One electron on the bare nuclei of C₂HCl₂NO (SMILES O=C=NC(Cl)Cl)

The 7 nuclei of C₂HCl₂NO are fixed by this idealized Z-matrix, in bohr and degrees:
O1
C2 O1 2.2
N3 C2 2.2 O1 180
C4 N3 2.75 C2 112
Cl5 C4 3.35 N3 109 C2 115
Cl6 C4 3.35 N3 108 C2 −125
H7 C4 2.05 N3 115 C2 −5
One nonrelativistic electron in ℝ³ has H = −½Δ − Σ Zᵢ/rᵢ in atomic units. We enclose the deepest levels of this ion, C₂HCl₂NO⁶¹⁺.

Bounds are rounded outwards (lower ones down, upper ones up). Percentages come from the printed numbers.

Near a nucleus Z, the other 6 attract by Φ + U₁ + U₂ + …, where the multipole Uₗ has the angular mean square (Mₗrˡ)²/(2l+1), so M₁ is the field. Its 1s level should be near e = −Z²/2 − Φ. Distances are shown rounded, but all sums use them unrounded.
Cl5: Φ = 8/8.23 + 6/6.44 + 7/4.98 + 6/3.35 + 17/5.50 + 1/4.41 ≈ 8.418, so e ≈ −152.918. The fields, 0.56 from Cl6, 0.53 from C4, 0.28 from N3, 0.14 from C2 and 2 more, combine to M₁ = 1.51; M₂ = 0.278 and M₃ = 0.057.
Cl6: Φ = 8/8.44 + 6/6.56 + 7/4.95 + 6/3.35 + 17/5.50 + 1/4.42 ≈ 8.384, so e ≈ −152.884. The fields, 0.56 from Cl5, 0.53 from C4, 0.29 from N3, 0.14 from C2 and 2 more, combine to M₁ = 1.51; M₂ = 0.280 and M₃ = 0.058.

Cutting space into disjoint balls and their exterior, with Neumann conditions, lowers every level. For a nucleus alone in a ball of radius d, the slopes of hydrogen's regular s and p solutions at Zd give floors, in units of Z²: Cl (d = 0.9) has its first two levels above −0.501×289 and −0.126×289; O (d = 0.7) has no level under −0.503×64; N (d = 0.7) has no level under −0.508×49; C (d = 0.7) has no level under −0.522×36; H (d = 0.5) has no level under −3.056. In Cl5's ball the others attract by at most Σ Z/(distance − 0.9) ≈ 8/7.33 + 6/5.54 + 7/4.08 + 6/2.45 + 17/4.60 + 1/3.51, which rounds up to 10.4. The exterior's potential is harmonic, so it is lowest on some ball's surface. For each ball, here are that attraction, the floors under its first two levels, and the floor under the potential on its surface.
ball | others | first | second | surface
O1 | 11.7 | −43.9 | – | −23.2
C2 | 17.9 | −36.7 | – | −26.5
N3 | 17.4 | −42.3 | – | −27.4
C4 | 20.3 | −39.1 | – | −28.9
Cl5 | 10.4 | −155.2 | −46.9 | −29.3
Cl6 | 10.3 | −155.1 | −46.8 | −29.2
H7 | 17.6 | −20.7 | – | −19.6
So at most 2 levels lie under ρ = −46.9, set by Cl5's second level, and the ground energy is at least −155.2, against −1922 for the united atom. The balls tried give no ρ a full hartree above the 1s levels of C, N and O, so those aren't enclosed.

With that count, Temple's lower bound lies about σ²/(−46.9 − e) under the energy of a trial function with variance σ². A plain 1s has σ² ≈ M₁²/Z² + 9M₂²/2Z⁴ + 45M₃²/Z⁶. The factor 1 + Σ Uₗ(1/(lZ²) + r/((l+1)Z)), over l ≤ L, cancels those multipoles and gains about 9M₁²/4Z⁴ + 15M₂²/2Z⁶ + 525M₃²/8Z⁸.
Cl5: σ² ≈ 1.51²/289 + 0.278²/18560 + 0.057²/536390 ≈ 0.0079, and with every remainder bounded it is at most 0.0079, costing 0.0079/106 = 7.5×10⁻⁵. Polarizing gains 6.1×10⁻⁵ + 2.4×10⁻⁸ + 3.1×10⁻¹¹, and leaves σ² ≤ 4.7×10⁻⁶, 3.4×10⁻⁸, 2.7×10⁻⁸ for L = 1, 2, 3.
Cl6: σ² ≈ 1.51²/289 + 0.280²/18560 + 0.058²/536390 ≈ 0.0079, and with every remainder bounded it is at most 0.0079, costing 0.0079/106 = 7.5×10⁻⁵. Polarizing gains 6.1×10⁻⁵ + 2.4×10⁻⁸ + 3.2×10⁻¹¹, and leaves σ² ≤ 4.7×10⁻⁶, 3.5×10⁻⁸, 2.7×10⁻⁸ for L = 1, 2, 3.

Lehmann's method treats the 2 functions together: if (H−λ)(H−ρ) is negative on the span of m of them, m levels lie between λ and ρ. Terms between sites are bounded by Cauchy–Schwarz. This and Ritz's upper bounds take 0.2 s of interval arithmetic. The table has each level's enclosure without polarization, its widths before rounding as L grows, and the best enclosure.
level | near | L=0 | widths at L=1, 2, 3 | best | width/Φ
1 | Cl5 | [−152.918019, −152.917943] | 4×10⁻⁸, 3×10⁻¹⁰, 2×10⁻¹⁰ | [−152.918004996, −152.918004995] | 1×10⁻⁸%
2 | Cl6 | [−152.884323, −152.884248] | 4×10⁻⁸, 3×10⁻¹⁰, 2×10⁻¹⁰ | [−152.884309589, −152.884309588] | 1×10⁻⁸%

The Cl levels spread over at least 0.0336, from Cl5 up to Cl6. To more digits Cl6's e is in [−152.8842483, −152.8842482], so level 2 lies between 6.12×10⁻⁵ and 6.14×10⁻⁵ below it. The balls' −155.2 was 1.5% too low.